Consistent marginals for the spin-½ XX J₁–J₂ chain

Each site n ∈ ℤ has a spin Sₙ of length ½ (ħ = 1), and

H = Σₙ [−(SˣₙSˣₙ₊₁ + SʸₙSʸₙ₊₁) + SˣₙSˣₙ₊₂ + SʸₙSʸₙ₊₂].

Bound the ground-state energy per site, e, by requiring a cluster's density matrix to look translation invariant.

Gaps and percentages come from the printed, rounded numbers, unless stated otherwise.

On S₁…S₆, sharing each term equally among its copies gives

K = −(1/5) (Sˣ₁Sˣ₂ + Sʸ₁Sʸ₂ + Sˣ₂Sˣ₃ + Sʸ₂Sʸ₃ + Sˣ₃Sˣ₄ + Sʸ₃Sʸ₄ + Sˣ₄Sˣ₅ + Sʸ₄Sʸ₅ + Sˣ₅Sˣ₆ + Sʸ₅Sʸ₆) + (1/4) (Sˣ₁Sˣ₃ + Sʸ₁Sʸ₃ + Sˣ₂Sˣ₄ + Sʸ₂Sʸ₄ + Sˣ₃Sˣ₅ + Sʸ₃Sʸ₅ + Sˣ₄Sˣ₆ + Sʸ₄Sʸ₆),

whose translates add up to H. The sectors of K begin at −0.432704 for total Sᶻ = 0 (20 states), −0.375 for ±1 (15), −0.214 for ±2 (6) and 0 for ±3 (1). So e ≥ −0.4328 (bounds are verified and rounded outwards). Averaged over translations, the true state has the same reduced density matrix (marginal) on S₁…S₅ and S₂…S₆, and minimizing ⟨K⟩ under that condition raises the bound to −0.3720. To see what matters, each row below requires one more operator to have the same mean on all its copies in the cluster. Each was picked for its gain and simplicity, from up to 13 tried at that step.

operator | copies' means in the previous optimal density matrix | e ≥ | part of the full gain so far | lost if only this row is dropped (from unrounded values)
SˣₙSˣₙ₊₁ + SʸₙSʸₙ₊₁ | 0.33, −0.16, 0.21, −0.16, 0.33 | −0.3763 | 93% | 14%
SᶻₙSᶻₙ₊₁ | −0.068, −0.022, −0.021, −0.022, −0.068 | −0.3738 | 97% | 2%
(Sₙ·Sₙ₊₁)(Sₙ₊₂·Sₙ₊₃) | 0.058, 0.047, 0.058 | −0.3735 | 98% | 1%
(Sₙ·Sₙ₊₂)(Sₙ₊₁·Sₙ₊₃) | 0.215, 0.227, 0.215 | −0.3733 | 98% | 1%
SˣₙSˣₙ₊₃ + SʸₙSʸₙ₊₃ | −0.075, −0.098, −0.075 | −0.3727 | 99% | 0.9%

The multipliers of these conditions add terms that cancel between translates. Rounded, they give the certificate

K′ = −0.1 (Sˣ₁Sˣ₂ + Sʸ₁Sʸ₂) − 0.28 (Sˣ₂Sˣ₃ + Sʸ₂Sʸ₃) − 0.24 (Sˣ₃Sˣ₄ + Sʸ₃Sʸ₄) − 0.28 (Sˣ₄Sˣ₅ + Sʸ₄Sʸ₅) − 0.1 (Sˣ₅Sˣ₆ + Sʸ₅Sʸ₆) + 0.24 (Sˣ₁Sˣ₃ + Sʸ₁Sʸ₃) + 0.26 (Sˣ₂Sˣ₄ + Sʸ₂Sʸ₄) + 0.26 (Sˣ₃Sˣ₅ + Sʸ₃Sʸ₅) + 0.24 (Sˣ₄Sˣ₆ + Sʸ₄Sʸ₆) − 0.04 Sᶻ₁Sᶻ₂ − 0.02 Sᶻ₂Sᶻ₃ + 0.12 Sᶻ₃Sᶻ₄ − 0.02 Sᶻ₄Sᶻ₅ − 0.04 Sᶻ₅Sᶻ₆ + 0.1 (S₁·S₂)(S₃·S₄) − 0.2 (S₂·S₃)(S₄·S₅) + 0.1 (S₃·S₄)(S₅·S₆) − 0.04 (S₁·S₃)(S₂·S₄) + 0.08 (S₂·S₄)(S₃·S₅) − 0.04 (S₃·S₅)(S₄·S₆) + 0.02 (Sˣ₁Sˣ₄ + Sʸ₁Sʸ₄) − 0.04 (Sˣ₂Sˣ₅ + Sʸ₂Sʸ₅) + 0.02 (Sˣ₃Sˣ₆ + Sʸ₃Sʸ₆).

The sectors of K′ begin at −0.3753 for total Sᶻ = 0, −0.374 for ±1, −0.258 for ±2 and 0 for ±3. So e ≥ −0.3753. The last row's −0.3727 uses the multipliers before rounding, and the full −0.3720 uses all the conditions, in separate certificates.

Matrix-product states of bond dimension χ give e ≤ −0.302 (χ = 2), −0.330 (χ = 4), −0.338 (χ = 8), −0.339 (χ = 16) and −0.340 (χ = 32). The best product state found has −0.2812, so the correlation energy is about 0.0588. The table's three lower bounds impose no condition, equal means for the terms of H, and equal marginals. The gap from the third to −0.340 is given relative to the correlation energy.

cluster | states | no condition | terms of H | marginals | gap | time
S₁S₂S₃ | 8 | −0.5 | −0.5 | −0.5 | 272% | 0.4 s
S₁…S₄ | 16 | −0.534 | −0.5 | −0.5 | 272% | 0.04 s
S₁…S₅ | 32 | −0.425 | −0.377 | −0.3753 | 60% | 0.05 s
S₁…S₆ | 64 | −0.4328 | −0.376 | −0.3720 | 54% | 0.08 s
S₁…S₇ | 128 | −0.384 | −0.366 | −0.362 | 37% | 0.2 s
S₁…S₈ | 256 | −0.407 | −0.365 | −0.362 | 37% | 1 s

Hence −0.362 ≤ e ≤ −0.340. The lower bound comes from the marginals on S₁…S₈, by a separate certificate that is not printed. On S₁…S₈, operators outside H close 12% of the gap left at −0.365.

uncertified mean | optimum on 6 spins | on 8 | trial state
SˣₙSˣₙ₊₁ + SʸₙSʸₙ₊₁ | 0.047 | 0.022 | 0.064
SˣₙSˣₙ₊₂ + SʸₙSʸₙ₊₂ | −0.325 | −0.340 | −0.277
SᶻₙSᶻₙ₊₁ | −0.023 | −0.010 | −0.031
(Sₙ·Sₙ₊₁)(Sₙ₊₂·Sₙ₊₃) | 0.057 | 0.063 | 0.042
(Sₙ·Sₙ₊₂)(Sₙ₊₁·Sₙ₊₃) | 0.222 | 0.225 | 0.173
SˣₙSˣₙ₊₃ + SʸₙSʸₙ₊₃ | −0.076 | −0.015 | −0.077

The optimum has entropy 1.90 bits on S₁…S₆ but 2.24 on S₁…S₅, a drop that no translation-invariant state can have. On S₁…S₈ the drop is 1.0 bits.

With coefficient g on O = SˣₙSˣₙ₊₂ + SʸₙSʸₙ₊₂, equal marginals within S₁…S₇ and freshly optimized trial states with χ ≤ 16 give:

g | e ≥ | e ≤ | product state | gap | ⟨O⟩ at the optimum | in the trial state
0.25 | −0.2795 | −0.2736 | −0.1875 | 6.9% | 0.160 | 0.150
0.5 | −0.250001 | −0.249999 | −0.187500 | 0.0032% | 0.011 | 0.000
1 | −0.362 | −0.339 | −0.2812 | 40% | −0.340 | −0.274
1.5 | −0.535 | −0.487 | −0.396 | 53% | −0.350 | −0.308
2 | −0.711 | −0.643 | −0.516 | 54% | −0.352 | −0.313